Bose–Hubbard model on the dimerized chain at fixed chemical potential: moment bootstrap

Each site of the infinite dimerized chain (odd and even bonds alternate) holds any number of bosons, n = b†b. A site has 1 odd bond and 1 even bond.
H = −Σ_odd (b_i†b_j + h.c.) − ¼ Σ_even (b_i†b_j + h.c.) + 5 Σ n_i(n_i − 1) − 2 Σ n_i.
Bound e, the lowest energy per site over all particle numbers.

Bounds and proved ranges are rounded outwards (lower ends down, upper ends up). Gaps come from the rounded bounds.

For a first lower bound, dropping (b_i − b_j)†(b_i − b_j) ≥ 0 from every bond leaves 5n(n − 1) − (13/4)n on each site. For n = 0, 1, 2, … this convex function starts 0, −13/4, 7/2, 81/4, so e ≥ −13/4.

Trial states give the upper bounds −2 from mean-field theory, which has n = 1; −2.199164 from a product of clusters of 4 sites; −2.116824, −2.205738, −2.205741 and −2.205742 from matrix-product states of bond dimension 2, 4, 8 and 12.

The bootstrap works with the moments of a large periodic lattice's ground state, which stays a ground state when averaged over the space group, complex conjugation and the global phase. Let 1 be a neighbour of site 0 across an odd bond and 2 be a neighbour across an even bond, and average over the choices. Then
e = −2⟨n⟩ + 5⟨b†²b²⟩ − ⟨b₀†b₁⟩ − ¼⟨b₀†b₂⟩.
Minimizing this under constraints that the ground state obeys gives a lower bound. For any operators O, the matrix ⟨O†O′⟩ is positive (positivity), and ⟨[H, O]⟩ = 0 (stationarity). As no O can lower the energy, the matrix G(O, O′) = ½⟨O†[H, O′] + O′†[H, O]⟩ is positive too (stability). For example,
G(b, b) = 2⟨n⟩ − 10⟨b†²b²⟩ + ⟨b₀†b₁⟩ + ¼⟨b₀†b₂⟩
G(b†, b†) = −2 + 18⟨n⟩ + 10⟨b†²b²⟩ − ⟨b₀†b₁⟩ − ¼⟨b₀†b₂⟩
G(n, n) = ⟨b₀†b₁⟩ + ¼⟨b₀†b₂⟩
G(b², b²) = −6⟨b†²b²⟩ − 20⟨b†³b³⟩ + 2⟨b₀†²b₀b₁⟩ + ½⟨b₀†²b₀b₂⟩
G(b†b², b†b²) = −8⟨b†²b²⟩ − 28⟨b†³b³⟩ − 10⟨b†⁴b⁴⟩ + 2⟨b₀†²b₀b₁⟩ + ½⟨b₀†²b₀b₂⟩ + ⟨b₀†³b₀²b₁⟩ + ¼⟨b₀†³b₀²b₂⟩
G(b†², b†²) = 12 + 144⟨n⟩ + 126⟨b†²b²⟩ + 20⟨b†³b³⟩ − 4⟨b₀†b₁⟩ − ⟨b₀†b₂⟩ − 2⟨b₀†²b₀b₁⟩ − ½⟨b₀†²b₀b₂⟩
G(b, b†b²) = −8⟨b†²b²⟩ − 10⟨b†³b³⟩ + ⟨b₀†²b₀b₁⟩ + ¼⟨b₀†²b₀b₂⟩

The first rung is positivity for the operators 1, b₀², b₀³, and b, b† and n on site 0 and its 2 neighbours. Later rungs add stationarity and stability, which grow with the moments in use, and these groups of operators with their adjoints (not counting any that the first rung has):
hops (16 operators): b_i†b_j, n_j on bonds with an end within two steps
far (24 operators): b within seven steps
two-step (6 operators): b_i†b_k for two-step paths that contain site 0
cubics (70 operators): b_i, n_i b_i, n_i b_j, b_i†b_j² on the hops' bonds
pairs (25 operators): b_i², b_i b_j there
quartics (37 operators): b_i†²b_i², b_i†²b_i b_j, n_i n_j there
integers: ⟨O†(n₀ − m)(n₀ − m − 1)O′⟩ is positive, for m = 0…3 and O of degree 2 or less
Each dual certificate is checked in interval arithmetic. Its residual is controlled by a priori bounds ⟨b†ᵏbᵏ⟩ ≤ 1.4, 0.44, 0.11, 0.041, … for k = 1, 2, …, which follow from G(bᵏ, bᵏ) ≥ 0.

Each row keeps the earlier constraints. Where there was a choice, the first column shows the gap that each candidate would leave, and the best was taken. Gaps to −2.205742 are relative to the size of the best trial state's hopping energy, which is 0.399.
gap if added | added | moments | largest matrix | e ≥ | gap | seconds (other candidates excluded)
– | first rung | 9 | 4 | −3.250001 | 262% | 0.02
– | stationarity and stability | 15 | 4 | −3.250001 | 262% | 0.02
hops 58%, far 262%, two-step 215%, cubics 7.2%, pairs 262%, quartics 262%, integers 261%* | cubics | 211 | 38 | −2.234343 | 7.2% | 0.1
hops 6.0%, far 7.1%, two-step 6.9%, pairs 0.65%, quartics 4.6%, integers 0.45% | integers | 1029 | 38 | −2.207539 | 0.45% | 3
hops 0.41%, far 0.44%, two-step 0.45%, pairs 0.42%, quartics 0.44% | hops | 1208 | 38 | −2.207379 | 0.41% | 5
far 0.40%, two-step 0.28%, pairs 0.38%, quartics 0.25% | quartics | 1352 | 57 | −2.206731 | 0.25% | 4
far 0.24%, two-step 0.095%, pairs 0.21% | two-step | 1485 | 63 | −2.206122 | 0.095% | 6
far 0.091%, pairs 0.077% | pairs | 1619 | 63 | −2.206051 | 0.077% | 7
– | far | 1823 | 63 | −2.206036 | 0.074% | 10
The last rung has 200 stationarity equations. Its gap is 21% without stability, 0.39% without cubics, 0.32% without hops, 0.24% without quartics, 0.21% without two-step, 0.18% without integers, 0.10% without stationarity, 0.091% without pairs and 0.077% without far. An asterisk means that the solver stalled short of the optimum, and the entry is the best that was certified with those constraints or some of them.

Some optimal moments of the first and last rungs follow. They are uncertified, and quantities at an optimum use their unrounded values. Extremizing a moment on the last rung, with the energy held below the best trial state's, proves a range for it. A dash marks a first-rung moment that isn't in e, or a range that wasn't calculated.
moment | first rung | last rung | proved range
⟨n⟩ | 1.00000 | 0.99991 | 0.99951 to 1.00005
⟨b†²b²⟩ | 0.00000 | 0.03873 | 0.03850 to 0.03888
⟨b₀†b₁⟩ | 1.0000 | 0.3731 | 0.3723 to 0.3736
⟨b₀†b₂⟩ | 1.000 | 0.107 | –
⟨n₀n₁⟩ | – | 0.964 | –
⟨b†³b³⟩ | – | 0.0001 | –
At the last optimum, G(b, b†b²)² ≤ G(b, b) G(b†b², b†b²) reads 0.110² ≤ 2.01 × 0.0904. The bounds leave open whether the density is exactly 1. Maximizing e under the same constraints, with no trial state, gives e ≤ −2.190683. In all, −2.206036 ≤ e ≤ −2.205742. Fitted to the last rung's moments, the operator A ≈ b₀ + 11.2n₀b₀ − 2.79 Σ_odd b_j − 0.26 Σ_even b_j + 0.45n₀ Σ_odd b_j − 0.29n₀ Σ_even b_j − 2.17 Σ_odd n_j b_j − 0.29 Σ_even n_j b_j has ⟨A†A⟩ = 0.012 before rounding, against 1.0 for its first term alone, so its square is a nearly tight constraint.

With stationarity, stability, cubics, integers and hops added, at other chemical potentials:
coefficient of Σ n | e ≥ | trial state's e | ⟨n⟩
1/2 | −0.2701 | −0.2652 | 0.482 to 0.510
−9/2 | −4.7073 | −4.7057 | 0.9994 to 1.0007
−7 | −7.2090 | −7.2057 | 0.9996 to 1.0052